Choosing moments to bound the energy of a seven-site cluster with eight bonds in the Hubbard model

The seven sites have one orbital each, and the eight bonds are 1–2–3–4–5, 6–7, 1–4, 2–5 and 4–6. The Hamiltonian is H = −t Σ hᵢⱼ + U Σ nᵢ↑nᵢ↓, where hᵢⱼ = Σσ (c†ᵢσ cⱼσ + h.c.) hops along a bond. Here t = 1 and U = 4, so energies are in units of t.

E₀ is the lowest energy of this finite lattice model with six electrons. Which of 10 families of constraints raise a lower bound on it most?

Bounds are rounded outwards (lower ones down, upper ones up), and in the table of candidates, shares between 1.5% and 2% are rounded down. Unless stated otherwise, gaps and percentages come from the printed numbers.

The one-electron levels are ±2.578, ±1.164 and 0 (three times), so six free electrons leave an open shell, with two in the three orbitals at 0, at a total of −7.48. With the interaction, the best determinant found, with Sᶻ = 1, gives E₀ ≤ −4.1874, and a Lanczos vector of spin 1 over 1225 determinants gives E₀ ≤ −4.7941. Their difference, 0.6067, serves as the correlation energy.

A ground state makes the matrix ⟨A†B⟩ positive semidefinite for A, B in any list of operators, and has ⟨A†(Σnᵢ − 6)⟩ = 0, so the least ⟨H⟩ under these conditions is a lower bound. The first list has 1, cᵢσ, nᵢ, nᵢ↑nᵢ↓, cᵢ↑cᵢ↓, the spins Sᵢ and their adjoints. Averaging over spin rotations and the six permutations of the sites that preserve H leaves 86 unknown moments, and the bound is −7.4834, which up to rounding is no better than dropping the interaction. No state has the optimal moments found. They make site 6 empty, single and double with probabilities p₀ = 0.0003, p₁ = 0.9997 and p₂ = 0.0000, for which Cauchy–Schwarz limits √(⟨h₄₆⟩² + ⟨h₆₇⟩²) to √(8p₁)(√p₀ + √p₂) = 0.05, yet they have √(1.069² + 1.604²) = 1.93.

At site 2 the equations of motion are
  [c₂↑, H] = −c₁↑ − c₃↑ − c₅↑ + 4n₂↓c₂↑,
  [n₂↓c₂↑, H] = 4n₂↓c₂↑ − (n₂↓c₁↑ − S⁻₂c₁↓ + c†₁↓c₂↑c₂↓) − (n₂↓c₃↑ − S⁻₂c₃↓ + c†₃↓c₂↑c₂↓) − (n₂↓c₅↑ − S⁻₂c₅↓ + c†₅↓c₂↑c₂↓).
They suggest some of these 10 candidates, each taken together with adjoints, spin-rotated images and i ↔ j:
- Hubbard operators: nᵢ↓cᵢ↑ on the 7 sites
- bond hops: c†ᵢσ cⱼσ′ on the 8 bonds
- spin-dressed electrons: Sᶻᵢcⱼ↑ + S⁻ᵢcⱼ↓ on the 8 bonds
- charge-dressed electrons: nᵢcⱼ↑ on the 8 bonds
- pair-dressed holes: c†ⱼ↓cᵢ↑cᵢ↓ on the 8 bonds
- spin twists: Sᵢ×Sⱼ on the 8 bonds
- assisted hops: Σσ (nᵢ,−σ − ½)c†ᵢσ cⱼσ on the 8 bonds
- distant charge dressings: nᵢcₖ↑ on the 8 pairs i, k two bonds apart
- distant hops: c†ᵢσ cₖσ′ on the 8 pairs i, k two bonds apart
- two-site density matrices: ρ ⪰ 0 on the 8 bonds

Each round tries every candidate left. The table gives the share of the remaining gap that it closes, and the best is kept. A row ends when its family is kept. We stop after six rounds. Figures for sets whose bounds aren't printed use unrounded values.

candidate | round 1 | round 2 | round 3 | round 4 | round 5 | round 6
Hubbard operators | 60%
bond hops | 37% | 4% | 3% | 10%
spin-dressed electrons | 0% | 56%
charge-dressed electrons | 15% | 20% | 7% | 6% | 7% | 6%
pair-dressed holes | 32% | 5% | 8% | 8% | 14% | 10%
spin twists | 0% | 0% | 1% | 0% | 3% | 1.6%
assisted hops | 30% | 10% | 1% | 6% | 20%
distant charge dressings | 0% | 17% | 5% | 5% | 5% | 4%
distant hops | 0% | 5% | 9%
two-site density matrices | 30% | 15% | 1.6% | 3% | 3% | 1%

round | added | moments | largest block | seconds for the kept set | E₀ ≥ | gap/correlation energy
1 | Hubbard operators | 118 | 12 | 0.05 | −5.8593 | 176%
2 | spin-dressed electrons | 205 | 24 | 0.09 | −5.2645 | 78%
3 | distant hops | 255 | 24 | 0.1 | −5.2203 | 70%
4 | bond hops | 337 | 35 | 0.2 | −5.1758 | 63%
5 | assisted hops | 535 | 59 | 0.2 | −5.0999 | 50%
6 | pair-dressed holes | 613 | 59 | 0.3 | −5.0681 | 45%

The spin-dressed electrons work together with the Hubbard operators: they raise the bound by under 0.001 in round 1, but by 0.5948 in round 2. Once the Hubbard operators are in, the gain from bond hops falls from 0.982 to 0.043. Leaving one family out of the final set multiplies its gap by 1.46 (Hubbard operators), 1.32 (spin-dressed electrons), 1.33 (distant hops), 1.33 (bond hops), 1.20 (assisted hops) and 1.12 (pair-dressed holes).

Here are some uncertified moments of the optima found, beside the symmetry-averaged trial state's. Spin correlations are left out where the energy needn't fix them yet.

moment | round 1 | round 2 | round 6 | trial state
⟨n₁⟩ | 0.907 | 0.883 | 0.885 | 0.952
⟨n₂⟩ | 0.802 | 0.784 | 0.811 | 0.765
⟨n₄⟩ | 0.814 | 0.786 | 0.786 | 0.692
⟨n₆⟩ | 0.813 | 0.879 | 0.871 | 0.849
⟨n₇⟩ | 0.851 | 0.903 | 0.876 | 0.837
⟨n₁↑n₁↓⟩ | 0.024 | 0.032 | 0.037 | 0.058
⟨n₂↑n₂↓⟩ | 0.037 | 0.044 | 0.051 | 0.054
⟨n₄↑n₄↓⟩ | 0.045 | 0.058 | 0.066 | 0.058
⟨n₆↑n₆↓⟩ | 0.053 | 0.074 | 0.078 | 0.077
⟨n₇↑n₇↓⟩ | 0.029 | 0.045 | 0.043 | 0.041
⟨h₁₂⟩ | 0.826 | 0.784 | 0.757 | 0.753
⟨h₁₄⟩ | 0.707 | 0.661 | 0.669 | 0.650
⟨h₄₆⟩ | 0.878 | 0.962 | 0.969 | 0.922
⟨h₆₇⟩ | 1.317 | 1.238 | 1.214 | 1.287
⟨S₁·S₂⟩ | – | −0.200 | −0.151 | −0.172
⟨S₁·S₄⟩ | – | −0.149 | −0.102 | −0.090
⟨S₄·S₆⟩ | – | −0.193 | −0.182 | −0.122
⟨S₆·S₇⟩ | – | −0.420 | −0.392 | −0.410

With the multipliers checked in interval arithmetic, the families kept give −5.0681 ≤ E₀ ≤ −4.7941. For other values of U, here is the bracket with the first list and Hubbard operators, and the share of it that one more family closes.

U | −8 | −2 | 1 | 2 | 8 | 16
E₀ ≤ | −26.382 | −11.276 | −6.574 | −5.838 | −3.737 | −3.009
E₀ ≥ | −27.039 | −11.754 | −6.908 | −6.460 | −5.212 | −4.680
bond hops | 1% | 0.1% | 1% | 2% | 2% | 1%
spin-dressed electrons | 10% | 11% | 65% | 60% | 55% | 56%
charge-dressed electrons | 28% | 24% | 16% | 16% | 24% | 31%
pair-dressed holes | 19% | 12% | 6% | 5% | 4% | 2%
spin twists | 0% | 0% | 0% | 0% | 0% | 0%
assisted hops | 0.1% | 0% | 0% | 2% | 22% | 42%
distant charge dressings | 15% | 25% | 21% | 20% | 16% | 16%
distant hops | 0% | 0% | 11% | 10% | 3% | 1%
two-site density matrices | 1% | 0% | 9% | 10% | 26% | 45%